Order of two Bloch levels at k = (0, 1, 0) in a base-centred monoclinic lattice with space group Cm

A particle in the infinite continuum has H = −∇² + V, with

V = 0.2 C₁ − 0.2 C₂ − 0.2 C₃
C₁ = sin x cos y
C₂ = sin z
C₃ = sin 2x

The coordinates are the phases bᵢ·r of the conventional cell's reciprocal basis, so ∇² = ∂x² + 0.5∂x∂z + 0.75∂y² + 2∂z², with energies in units of ħ²b₁²/2m. Reciprocal vectors G = (h, j, l) have integer entries with h + j even, and |G|² = h² + 0.5hl + 0.75j² + 2l².

At Bloch vector k = (0, 1, 0), sector A is odd under (x, y, z) → (x, −y, z). Sector B is even under (x, −y, z). Bound their lowest levels, E_A and E_B, and Δ = E_B − E_A.

Bounds are rounded outwards (lower ones down, upper ones up). Percentages and bounds on Δ come from the printed numbers.

Term by term V ≥ −(0.2×1 + 0.2×1 + 0.2×1) = −0.6, and subdividing the cell proves V ≥ v = −0.553.

Sector A has symmetrized waves of kinetic energy 0.75, 2.75, 2.75, …, of which nine are needed.

function | kinetic energy t | mean square
f₁ = sin y | 0.75 | 1/2
f₂ = sin y sin z | 2.75 | 1/4
f₃ = sin x sin 2y | 4 | 1/4
f₄ = sin 2x sin y | 4.75 | 1/4
f₅ = cos(x − z) sin 2y | 5.5 | 1/4
f₆ = cos(2x − z) sin y | 5.75 | 1/4
f₇ = cos(x + z) sin 2y | 6.5 | 1/4
f₈ = cos(2x + z) sin y | 7.75 | 1/4
f₉ = sin y cos 2z | 8.75 | 1/4

C₁f₁ = (1/2) f₃
C₂f₁ = f₂
C₃f₁ = f₄
Vf₁ = −0.2 f₂ + 0.1 f₃ − 0.2 f₄
C₁f₂ = (1/4) f₅ − (1/4) f₇
C₂f₂ = (1/2) f₁ − (1/2) f₉
C₃f₂ = (1/2) f₆ − (1/2) f₈
Vf₂ = −0.1 f₁ + 0.05 f₅ − 0.1 f₆ − 0.05 f₇ + 0.1 f₈ + 0.1 f₉

So f₁ has energy θ = 0.75, and squared couplings (after normalization) w₂ = 0.2²/2 = 0.02, w₃ = 0.1²/2 = 0.005 and w₄ = 0.2²/2 = 0.02. Orthogonal to f₁ and f₂, H ≥ t + v ≥ 2.75 − 0.553 = 2.197. So E = 0.7324 is a lower bound if the Schur complement of H − E on f₁ and f₂ is nonnegative. Each other function lowers that by at most the product of its couplings over t + v − E, which leaves 1/2 × [[a, b], [b, c]], with
a = 0.0176 − 0.005/2.7146 − 0.02/3.4646 ≥ 0.00998
c = 1.0088 − 0.00125/4.2146 − 0.005/4.4646 − 0.00125/5.2146 − 0.005/6.4646 − 0.005/7.4646 ≥ 1.0057
b = −0.1
As a > 0 and ac ≥ b², E_A ≥ 0.7324. From above, f₁ + u f₂ has energy (0.75 − 0.2 u + 1.375 u²)/(1 + 0.5 u²), and u = 0.1 gives E_A ≤ 0.7401.

Sector B starts at t = 0.75, 1, 1, …, of which ten are needed.

function | t | mean square
g₁ = cos y | 0.75 | 1/2
g₂ = cos x | 1 | 1/2
g₃ = sin x | 1 | 1/2
g₄ = cos(x − z) | 2.5 | 1/2
g₅ = cos y sin z | 2.75 | 1/4
g₆ = cos(x + z) | 3.5 | 1/2
g₇ = sin x cos 2y | 4 | 1/4
g₈ = cos 2x cos y | 4.75 | 1/4
g₉ = sin 2x cos y | 4.75 | 1/4
g₁₀ = cos 3x | 9 | 1/2

C₁g₁ = (1/2) g₃ + (1/2) g₇
C₂g₁ = g₅
C₃g₁ = g₉
Vg₁ = 0.1 g₃ − 0.2 g₅ + 0.1 g₇ − 0.2 g₉
C₁g₃ = (1/2) g₁ − (1/2) g₈
C₂g₃ = (1/2) g₄ − (1/2) g₆
C₃g₃ = (1/2) g₂ − (1/2) g₁₀
Vg₃ = 0.1 g₁ − 0.1 g₂ − 0.1 g₄ + 0.1 g₆ − 0.1 g₈ + 0.1 g₁₀

Here θ = 0.75, and w₃ = 0.1² = 0.01, w₅ = 0.2²/2 = 0.02, w₇ = 0.1²/2 = 0.005 and w₉ = 0.2²/2 = 0.02. Keeping g₁ and g₃, with E = 0.427 below 1 − 0.553:
a = 0.323 − 0.02/1.77 − 0.005/3.02 − 0.02/3.77 ≥ 0.3047
c = 0.573 − 0.01/0.02 − 0.01/1.52 − 0.01/2.52 − 0.005/3.77 − 0.01/8.02 ≥ 0.0598
b = 0.1
As a > 0 and ac ≥ b², E_B ≥ 0.427. From above, g₁ + u g₃ has energy (0.75 + 0.2 u + u²)/(1 + u²), and u = −0.35 gives E_B ≤ 0.715.

So far −0.3131 ≤ Δ ≤ −0.0174, which already puts B lower. Now let P project on a sector's n functions of least kinetic energy, listed above or not. Ritz's upper bound ignores the rest. Schur's lower bound keeps the couplings to them, but lowers V to −0.553 among them. Aronszajn's lowers W = V + 0.553 ≥ 0 to WP(PWP)⁻¹PW, and also bounds the second level, which Temple's inequality needs.

sector | n | Ritz (upper) | Schur | Aronszajn | Temple | (upper − best lower)/splitting | time
A | 1 | 0.750 | 0.728 | 0.729 | 0.718 | 53% | 3 ms
A | 3 | 0.7401 | 0.7324 | 0.7325 | 0.7275 | 19% | 3 ms
A | 7 | 0.733567 | 0.733501 | 0.733502 | 0.733384 | 0.17% | 3 ms
A | 16 | 0.7335157 | 0.7335066 | 0.7335067 | 0.7334765 | 0.023% | 4 ms
A | 36 | 0.73350803 | 0.73350720 | 0.73350720 | 0.73350175 | 0.0021% | 6 ms
A | 85 | 0.73350724 | 0.73350723 | 0.73350723 | 0.73350723 | 2.5×10⁻⁵% | 11 ms
B | 1 | 0.75 | 0.41 | 0.43 | no bound | 814% | 4 ms
B | 3 | 0.711 | 0.690 | 0.690 | 0.479 | 53% | 4 ms
B | 7 | 0.7014 | 0.6930 | 0.6932 | 0.5691 | 21% | 4 ms
B | 17 | 0.69443 | 0.69418 | 0.69419 | 0.68599 | 0.61% | 5 ms
B | 38 | 0.6942065 | 0.6942038 | 0.6942038 | 0.6940568 | 0.0069% | 7 ms
B | 85 | 0.69420394 | 0.69420392 | 0.69420392 | 0.69420261 | 5.1×10⁻⁵% | 12 ms

Hence −0.03930332 ≤ Δ ≤ −0.03930329, and B is lower. Among all the levels at this k (uncertified), E_A is band 2 and E_B is band 1.

First-order perturbation theory gives Δ = 0, missing the splitting. Second order gives 0.75 − 0.02/2 − 0.005/3.25 − 0.02/4 ≈ 0.733462 for A, which is provably too low, by about 0.12% of |Δ|. For B it gives 0.75 − 0.01/0.25 − 0.02/2 − 0.005/3.25 − 0.02/4 ≈ 0.693462, which is provably too low, by about 1.9% of |Δ|.

Against E_B ≈ 0.69420, at n = 7 the Ritz value, 0.70140, is 0.00720 too high and the Schur bound, 0.69304, is 0.00116 too low. The omitted part of the state has mean kinetic energy 4.5 and mean potential −0.04 (uncertified), where the bound assumes −0.553. Giving every omitted function the least of their kinetic energies, 3.5, makes the Schur bound 0.68902, which multiplies its error by 4.5. Using the floor −0.6 instead makes the Schur bound 0.69292, which multiplies its error by 1.1.